Gap between bands 1 and 2 of a Dirac cone in a centred rectangular superlattice with plane group cm

In the infinite plane, H = σ·p + U + mσz with p = −i∇ and

U = 0.8 C₂
m = 0.1 − 0.8 C₁ + 0.4 C₃
C₁ = cos x cos y
C₂ = cos x sin y
C₃ = cos 2y

The coordinates are the phases of the reciprocal basis vectors b₁ and b₂, the second anticlockwise of the first, and energies are in units of ħ|b₁| times the cone's velocity. Reciprocal vectors G = (h, j) have integer entries with h + j even, and |G|² = h² + 1.5j². Number the bands in order as …, −1, 1, …, continuing from the bare cones. Bound Δ = min E₂(k) − max E₁(k).

Bounds, including those on ‖W‖ and |k| below, are rounded outwards (lower ones down, upper ones up). Percentages and bounds on Δ come from the printed numbers.

Subdivision bounds the two entries of W = U + mσz: −1.24 ≤ 0.1 − 0.8 C₁ + 0.8 C₂ + 0.4 C₃ ≤ 1.44 and −1.44 ≤ −0.1 + 0.8 C₁ + 0.8 C₂ − 0.4 C₃ ≤ 1.24. So ‖W‖ ≤ 1.44.

H has no lowest level, so a truncated matrix A gives no bound by itself. In the window |E| < 1.5, and for |k| ≤ 1.021, an omitted wave keeps a margin d = |G| − 1.021 − 1.44 − 1.5. If every d is positive, the omitted block of H − E has an inverse between ±1/d, even while W is being switched on. So by the Schur complement, with N states kept, bands 1 and 2 lie between levels N/2 + 1 and N/2 + 2 of A − R and the same levels of A + R, where R = Σ W|p⟩⟨p|W/d over the omitted states. A bound counts only if it falls inside the window. Where a coarse search puts the edges:

states | least d | E₁ at (−2/3, 1/36), in A | certified | E₂ at (−2/3, 5/36), in A | certified
18 | (√10 − 1.021) − 2.94 ≈ −0.799 | 0.75199 | no bound | 0.88038 | no bound
46 | (√22 − 1.021) − 2.94 ≈ 0.729 | 0.74901 | [0.7476, 0.7502] | 0.86380 | [0.857, 0.869]
82 | (√36 − 1.021) − 2.94 ≈ 2.039 | 0.749066 | [0.749053, 0.749079] | 0.863114 | [0.863063, 0.863163]

In A, E₁ is too low with 46 states and too high with 18 states, and E₂ is too high with 18 or 46 states. The lattice's symmetries, with the spin turned to match and time reversed for each reflection, leave 1/2 of the zone, a polygon with corners (1, 0), (−1, 0), (1, 1/6), (0, 5/6) and (−1, 1/6).

k | bare cones | E₁ | E₂
(0, 0) | 0, 1.581 | [0.1451, 0.1452] | [1.2967, 1.2969]
(1/2, 1/2) | 0.791, 0.791 | [0.5637, 0.5639] | [0.9258, 0.9260]
(1, 0) | 1.000, 1.000 | [0.6590, 0.6592] | [1.0622, 1.0623]
(1, 1/6) | 1.021, 1.021 | [0.6499, 0.6501] | [1.0733, 1.0734]

A is affine in k. On a triangle, the top Ritz value of A + R in the centre's states up to band 1 is convex, and so greatest at a corner. Six triangles give E₁ ≤ 1.0760:

corners | top Ritz value there
(0, 0), (−1, 0), (0, 1/12) | 0.1484, 1.0760, 0.1726
(0, 1/12), (−1, 0), (−1, 1/6) | 0.2890, 1.0182, 1.0120
(0, 1/12), (0, 5/6), (−1, 1/6) | 0.2870, 0.7675, 1.0365
(1, 0), (0, 0), (0, 1/12) | 0.7446, 0.1480, 0.1736
(1, 0), (0, 5/6), (0, 1/12) | 0.7423, 0.8890, 0.1858
(1, 0), (1, 1/6), (0, 5/6) | 0.6962, 0.6690, 0.9392

For E₂, add to A − R a large multiple of the projector on the centre's states up to band 1. By its rank, the least eigenvalue is still at most the level that bounds E₂. That is concave, and so least at a corner. Six triangles give E₂ ≥ 0.5919:

corners | least eigenvalue there
(0, 0), (−1, 0), (0, 1/12) | 1.2731, 0.5919, 1.2576
(0, 1/12), (−1, 0), (−1, 1/6) | 1.0647, 0.6968, 0.6995
(0, 1/12), (0, 5/6), (−1, 1/6) | 1.1633, 0.8816, 0.5942
(1, 0), (0, 0), (0, 1/12) | 0.9326, 1.2831, 1.2716
(1, 0), (0, 5/6), (0, 1/12) | 0.9033, 0.8306, 1.2482
(1, 0), (1, 1/6), (0, 5/6) | 1.0010, 1.0333, 0.6464

Conversely, E₁ ≥ 0.79141 at about (−0.744, 0) and E₂ ≤ 0.85259 at about (−0.727, 0), both found by the bisection below, so Δ ≤ 0.06118. The slack is the distance to that, as a share of its size. Now bisect the worst cell repeatedly, each half keeping its parent's bound if that is better.

triangles | max E₁ ≤ | min E₂ ≥ | Δ ≥ | slack | time
6 + 6 | 1.0760 | 0.5919 | −0.4841 | 891% | 0.1 s
24 + 24 | 0.8259 | 0.8060 | −0.0199 | 133% | 0.7 s
100 + 100 | 0.7930 | 0.8511 | 0.0581 | 5.0% | 2.8 s
400 + 400 | 0.79149 | 0.85248 | 0.06099 | 0.31% | 12 s

So 0.06099 ≤ Δ ≤ 0.06118. Discarding the cells whose bounds rule them out puts the maximum within 0.050 of (−0.744, 0) and the minimum within 0.13 of (−0.727, 0), up to symmetry.